Weighted cluster bounds for the infinite-U Hubbard model on a chain with triangles, four-rings and five sites per cell at n = 1/2

Spin-½ electrons move on an infinite one-dimensional lattice with sites A, B, C, D and E in each cell, and the operators c are projected so that no site is doubly occupied. Each cell's bonds, with the far end's cell offset in brackets, are of four types:
  α: A–C, A–D
  β: B–D, C–E, C–E(1), D–B(1)
  γ: B–E
  δ: C–D
Coordination numbers are 2 for A, 3 for B and E, and 4 for C and D.

  H = −Σ_bonds t T_ij,

with T_ij = Σ_σ (c†_iσ c_jσ + h.c.) and n_i = n_i↑ + n_i↓. Here t = 1. There are n = 1/2 electrons per site, or 5/2 per cell, and e is the ground-state energy per site. How well do clusters of 2 to 10 sites bound e from below?

Bounds are rounded outwards (lower ones down, upper ones up), and a tiny safety margin can shift even round values. Unless stated otherwise, gaps and percentages come from the printed numbers.

Single bonds. First write H as a sum of two-site operators h.
  α, 2 per cell (1 = A, 2 = C): h = −T_12. With N = 0 to 2 electrons the lowest levels are 0, −1 and 0.
  β, 4 per cell (1 = B, 2 = D): the same h as α.
  γ, 1 per cell (1 = B, 2 = E): the same h as α.
  δ, 1 per cell (1 = C, 2 = D): the same h as α.
The minima add, so e ≥ [2 × (−1) + 4 × (−1) − 1 − 1]/5 = −1.6000.

Upper bounds come from trial states. Uncorrelated sites, filled at random, have energy 0. A Fermi sea with one fixed spin direction on each site (a net spin of 0.25 per site) gives e ≤ −0.7485. Matrix-product states of bond dimension 16, 40 and 100 give e ≤ −0.8071, −0.8147 and −0.8160. A gap is the distance from a lower bound to −0.8160, relative to the energy 0.8160 gained over the uncorrelated sites.

Anderson's clusters. Averaging a ground state over the lattice's symmetries keeps its energy and gives equivalent terms equal means. The equivalent sites are B ~ E and C ~ D. So if a cluster operator h has the same total coefficient, for each type of term, as one cell of H − μ Σ n_i, then 5e − 2.5μ = ⟨h⟩, which is at least the lowest level λ of h over all sectors of particle number and Sᶻ. Each bound has its own best μ, and a cluster's means refer to a mixture of the lowest states of h with the right density. Several clusters (I, II, …) may share h, and then their λ add. In equal sharing, each of them counts once for every symmetric copy that it has per cell. The table gives the lower bound on e when each total is shared equally, and when the shares are optimized. Sites are named by position, so B1 is site B of cell 1.
row | sites | shape | bonds | largest sector | equal weights | optimized | gap | seconds
(a) | A0 C0 D0; B0 C0 E0 | triangle; path | 2α 1δ; 1β 1γ | 6 | −1.2247 | −1.2247 | 50% | <0.1
(b) | A0 B0 C0 D0; B0 C0 D0 E0 | triangle, one dangling site; 4-ring | 2α 1β 1δ; 2β 1γ 1δ | 12 | −1.1625 | −1.0988 | 35% | <0.1
(c) | A0 B0 C0 D0; C0 B1 C1 E1 | triangle, one dangling site; star | 2α 1β 1δ; 2β 1γ | 12 | −1.1124 | −1.0718 | 31% | <0.1
(d) | A0 B0 C0 D0 E0 | triangle, 4-ring | 2α 2β 1γ 1δ | 30 | −1.0022 | −1.0022 | 23% | <0.1
(e) | A0 B0 C0 D0 E0 B1 | triangle, 4-ring, one dangling site | 2α 3β 1γ 1δ | 90 | −0.9404 | −0.9222 | 13% | 0.1
(f) | A0 B0 C0 D0 E0 B1 E1 | triangle, two 4-rings | 2α 4β 2γ 1δ | 210 | −0.8618 | −0.8618 | 5.6% | <0.1
(g) | A0 C0 D0 A1 B1 C1 D1 E1 | two triangles, two 4-rings | 4α 4β 1γ 2δ | 560 | −0.9177 | −0.9177 | 12% | 0.1
(h) | A0 B0 C0 D0 E0 B1 C1 E1 | triangle, two 4-rings, one dangling site | 2α 5β 2γ 1δ | 560 | −0.8993 | −0.8578 | 5.1% | 0.6
(i) | A0 B0 C0 D0 A1 B1 C1 D1 E1 | two triangles, two 4-rings, one dangling site | 4α 5β 1γ 2δ | 1680 | −0.9023 | −0.8843 | 8.4% | 2
(j) | A0 B0 C0 D0 E0 B1 C1 D1 E1 | triangle, three 4-rings | 2α 6β 2γ 2δ | 1680 | −0.9035 | −0.8498 | 4.1% | 0.8
(k) | A0 B0 C0 D0 E0 A1 B1 C1 D1 E1 | two triangles, three 4-rings | 4α 6β 2γ 2δ | 4200 | −0.8738 | −0.8467 | 3.8% | 5
With equal weights (g), (h), (i), (j) and (k) each lose to some smaller cluster. Optimized, (h) with 8 sites beats every equal-weight row. At equal size, optimized (h) beats (g) despite having fewer bonds.

Number the sites as listed, from 1. Row (b) has bonds α 13 14, β 24, δ 34 in I and β 13 24, γ 14, δ 23 in II. Its optimized weights, at μ = 0.02, round to
  h on I = 0.26 T_13 − 2.26 T_14 − 2.91 T_24 − T_34 − 0.02 n_1 − 0.08 n_2 − 0.04 n_3 − 0.04 n_4.
  h on II = −1.09(T_13 + T_24)/2 − T_14 + 0.04(n_1 + n_4)/2 + 0.04(n_2 + n_3)/2.
With 0, 1, 2, … electrons the lowest levels are about 0.00, −3.83, −4.106, −3.99, −0.18 on I; 0.00, −1.22, −1.439, −1.18, 0.08 on II. The proved minima give e ≥ [−4.1060 − 1.4393 + 0.02 × 2.5]/5 ≥ −1.0991. A separate certificate, not shown, has less rounded coefficients, and its own minima over all particle numbers give −1.0988.

Row (c) has bonds α 13 14, β 24, δ 34 in I and β 14 34, γ 24 in II. Its optimized weights, at μ = 0, round to
  h on I = −0.5 T_13 − 1.5 T_14 − T_24 − T_34.
  h on II = −3(T_14 + T_34)/2 − T_24.
The levels are about 0.00, −2.26, −2.679, −2.26, 0.00 on I; 0.00, −2.35, −2.679, −2.35, 0.00 on II. The proved minima give e ≥ [−2.6795 − 2.6795]/5 = −1.0718.

Row (e) has bonds α 13 14, β 24 35 46, γ 25, δ 34. Its optimized weights, at μ = 0.5, round to
  h = −0.69 T_13 − 1.31 T_14 − 1.79 T_24 − 1.02 T_35 − 1.19 T_46 − T_25 − T_34 − 0.5 n_1 − 0.53 n_2 − 0.35 n_5 − 0.12 n_6 − 0.52 n_3 − 0.48 n_4.
The levels are about 0.00, −3.55, −5.51, −5.861, −5.858, −5.08, −2.50. The proved minimum gives e ≥ [−5.8611 + 0.5 × 2.5]/5 ≥ −0.9223. A separate certificate with less rounded coefficients gives −0.9222.

Row (j) has bonds α 13 14, β 24 35 39 46 68 79, γ 25 69, δ 34 78. In its certificate, at μ = 0.33, h is the sum over rows of the coefficient times the average of the operators.
operators | equal share | mean at equal shares (uncertified) | optimized coefficient, rounded
T_ij on β bonds, total −4:
  T_24, T_35 | 1/3 | 0.50 | −1.66
  T_39, T_46 | 1/3 | 0.33 | −1.95
  T_68, T_79 | 1/3 | 0.75 | −0.39
T_ij on γ bonds, total −1:
  T_25 | 1/2 | 0.66 | −0.34
  T_69 | 1/2 | 0.53 | −0.66
T_ij on δ bonds, total −1:
  T_34 | 1/2 | 0.50 | −0.98
  T_78 | 1/2 | 0.57 | −0.02
n_i on B and E, total −0.66:
  n_2, n_5 | 1/2 | 0.49 | −0.31
  n_6, n_9 | 1/2 | 0.50 | −0.35
n_i on C and D, total −0.66:
  n_3, n_4 | 1/2 | 0.48 | −0.64
  n_7, n_8 | 1/2 | 0.51 | −0.02
The terms that leave no choice add −2(T_13 + T_14)/2 − 0.33 n_1.
The levels are about 0.00, −2.86, −4.47, −4.93, −5.072, −5.076, −5.044, −4.73, −3.90, −1.65. The proved minimum gives e ≥ [−5.0762 + 0.33 × 2.5]/5 ≥ −0.8503. A separate certificate with less rounded coefficients gives −0.8498. Equal weights let ⟨T_68⟩ exceed ⟨T_39⟩ by 0.42, and the optimum brings both to about 0.50.

Reweighting (j) gains 0.0537, or 61% of its gap at equal weights. By the unrounded bounds of separate runs, reweighting only T_ij gives 88% of that gain and only n_i gives 1%.

The gap 0.0338 of (j) splits among the terms of H by the difference of their uncertified means:
term | coefficient per site | mean in the bound | in the best trial state | part of the gap
T_ij on α bonds | −0.4 | 0.6055 | 0.6184 | −0.005
T_ij on β bonds | −0.8 | 0.4970 | 0.4241 | 0.058
T_ij on γ bonds | −0.2 | 0.5725 | 0.6128 | −0.008
T_ij on δ bonds | −0.2 | 0.4773 | 0.5339 | −0.011

Result: −0.8467 ≤ e ≤ −0.8160, a gap of 3.8%. The lower bound comes from row (k), by a separate certificate that is not shown. The best mean-field energy found, −0.7485, is too high by 0.0675 to 0.0982.